Contact forces on a line: energy bounds for AAAABC with masses 1 : 2 : 2

Particles on a continuous line, at zero total momentum, have H = Σpᵢ²/2mᵢ − Σgᵢⱼ δ(xᵢ − xⱼ), with ħ = 1, masses m_A = 1, m_B = 2 and m_C = 2, and couplings g_AA = 3, g_AB = 3, g_AC = 2 and g_BC = 1. Like particles are bosons. Bound the bottom E of the spectrum of AAAABC, and test its stability.

Bounds given as decimals are rounded outwards (lower ones down, upper ones up), and decimal values of ε down. Percentages come from the printed numbers.

Pairs. If the kinetic energy is shared out as Σaᵢⱼpᵢⱼ², with pᵢⱼ conjugate to xᵢ − xⱼ, each attractive pair contributes at least −g²/4a. With μ the reduced mass, the naive a = 1/(10μ) drops the pairs' overall motion, and Hall and Post's a = (mᵢ + mⱼ)/(2μΣm) does not. Their optimized version also mixes spectators' momenta into each pᵢⱼ (particles are numbered alphabetically). Percentages are gaps to the best upper bound, relative to its size.
The attractive pairs AA, AB, AC and BC get a = (1/5, 3/20, 3/20, 1/10) and E ≥ 6 × (−45/4) + 4 × (−15) + 4 × (−20/3) − 5/2 = −470/3 (117%), or a = (1/4, 9/32, 9/32, 1/4) and E ≥ 6 × (−9) + 4 × (−8) + 4 × (−32/9) − 1 = −911/9 (40%). With p₁₂ = (p₁ − p₂)/2, p₁₅ = (p₁ − p₅)/2 − (7/64)(p₂ + p₃ + p₄) − (3/32)p₆, p₁₆ = (p₁ − p₆)/2 − (1/37)(p₂ + p₃ + p₄) − (1/74)p₅ and p₅₆ = (p₅ − p₆)/2 + (5/62)(p₁ + p₂ + p₃ + p₄), the shares can be a = (0.33065, 0.29271, 0.21833, 0.10006), rounded down, and E ≥ −92.40 (28%).

Orderings. Cut space into the orderings of the particles, and split each contact's g into shares y and y′ for the two orderings that meet there. In one ordering, give the particles numbers u that step up by y from left to right. Completing the squares |∂ᵢΨ + 2mᵢuᵢΨ|², with Σmu shifted to 0, absorbs those shares and leaves the energy ε = −2[Σmu² − (Σmu)²/Σm], so E ≥ min ε. One choice is y = g/2. Another is Barta's, 2mᵢuᵢ = −∂ᵢ ln ψ for ψ = exp(−Σκᵢⱼ|xᵢ − xⱼ|) with κ = μg, and then ε is ψ's local energy. Mirror images are counted together.
Here κ = 3/2 (AA), 2 (AB), 4/3 (AC) and 1 (BC).
ordering | ε for y = g/2 | 2mu from ψ | its ε
AAAABC | −87 | −47/6, −29/6, −11/6, 7/6, 7, 19/3 | −67
AAAACB | −72 | −47/6, −29/6, −11/6, 7/6, 13/3, 9 | −209/3
AAABAC | −1455/16 | −47/6, −29/6, −11/6, 3, 31/6, 19/3 | −209/3
AAABCA | −927/16 | −47/6, −29/6, −11/6, 3, 11/3, 47/6 | −241/3
AAACAB | −1167/16 | −47/6, −29/6, −11/6, 5/3, 23/6, 9 | −217/3
AAACBA | −807/16 | −47/6, −29/6, −11/6, 5/3, 5, 47/6 | −245/3
AABAAC | −93 | −47/6, −29/6, −1, 13/6, 31/6, 19/3 | −205/3
AABACA | −1103/16 | −47/6, −29/6, −1, 13/6, 11/3, 47/6 | −79
AABCAA | −183/4 | −47/6, −29/6, −1, 1, 29/6, 47/6 | −767/9
AACAAB | −77 | −47/6, −29/6, −1, 5/6, 23/6, 9 | −635/9
AACABA | −1007/16 | −47/6, −29/6, −1, 5/6, 5, 47/6 | −719/9
ABAAAC | −1647/16 | −47/6, −5, −5/6, 13/6, 31/6, 19/3 | −63
ABAACA | −77 | −47/6, −5, −5/6, 13/6, 11/3, 47/6 | −221/3
ACAAAB | −1487/16 | −47/6, −11/3, −13/6, 5/6, 23/6, 9 | −193/3
BAAAAC | −483/4 | −9, −23/6, −5/6, 13/6, 31/6, 19/3 | −161/3
Halving is limited by BAAAAC, where u = (0, 3/2, 3, 9/2, 6, 7) and E ≥ −2[331/2 − 29²/8] = −483/4 (68%). Barta's choice is limited by AABCAA, and gives E ≥ −767/9 (18%).

Best shares. Maximizing min ε, with y + y′ ≥ g at each contact, is a convex problem, whose solution is rounded here. The last column compares its multipliers with the orderings' probabilities in the best one-term trial state, each rounded so that they add up to 1.
ordering | y | ε | probability
AAAABC | 1.5, 1.5, 1.5, 1.275, 0.005 | −72.28 | 0.063 / 0.064
AAAACB | 1.5, 1.5, 1.5, 0.71, 0.995 | −72.30 | 0.050 / 0.049
AAABAC | 1.5, 1.5, 1.572, 1.725, −0.43 | −72.28 | 0.073 / 0.074
AAABCA | 1.5, 1.5, 1.613, 0.25, 2.43 | −72.28 | 0.080 / 0.073
AAACAB | 1.5, 1.5, 1.254, 1.29, 0.744 | −72.28 | 0.054 / 0.052
AAACBA | 1.5, 1.5, 1.29, 0.75, 2.256 | −72.30 | 0.074 / 0.067
AABAAC | 1.5, 1.881, 1.428, 1.5, −0.407 | −72.31 | 0.073 / 0.079
AABACA | 1.5, 1.91, 1.387, 0.137, 2.407 | −72.28 | 0.082 / 0.078
AABCAA | 1.5, 1.937, 0.5, 1.863, 1.5 | −72.29 | 0.084 / 0.078
AACAAB | 1.5, 1.815, 0.746, 1.5, 0.767 | −72.31 | 0.055 / 0.056
AACABA | 1.5, 1.836, 0.71, 1.063, 2.233 | −72.30 | 0.076 / 0.072
ABAAAC | 2.196, 1.119, 1.5, 1.5, −0.397 | −72.28 | 0.065 / 0.073
ABAACA | 2.217, 1.09, 1.5, 0.164, 2.397 | −72.30 | 0.074 / 0.072
ACAAAB | 2.386, 0.185, 1.5, 1.5, 0.783 | −72.29 | 0.052 / 0.056
BAAAAC | 0.804, 1.5, 1.5, 1.5, −0.386 | −72.29 | 0.045 / 0.057
So E ≥ −72.31, and with six decimals in y, E ≥ −72.29 (0.32%, 0.1 s).

Upper bounds. The state exp(−Σ c × gap between neighbours) is continuous if each rate c depends only on the two groups that the gap separates, and an ordering then has weight Π1/c, as does its mirror image.
Barta's ψ has c = 47/6 (A|AAABC), 9 (B|AAAAC), 19/3 (C|AAAAB), 38/3 (AA|AABC), 77/6 (AB|AAAC), 23/2 (AC|AAAB), 40/3 (BC|AAAA), 29/2 (AAA|ABC) and 41/3 (AAB|AAC), and the weighted mean of its ε gives E ≤ −71.43. Rates (7.6, 9.8, 7.5, 12, 13, 12, 14, 15, 14) give −71.62, and a sum of six such terms gives −72.06 (12 s).

Result. The same method bounds the fragments, whose energies are the break-up thresholds. For the whole cluster, −72.29 ≤ E ≤ −72.06. The thresholds obey E(AAAAB) ≥ −50.99, E(AAABC) ≥ −39.88, E(AAAAC) ≥ −37.71 and E(AAAB) + E(AC) ≥ −27.58, and the rest are no lower than the last, so AAAABC is stable by at least 21.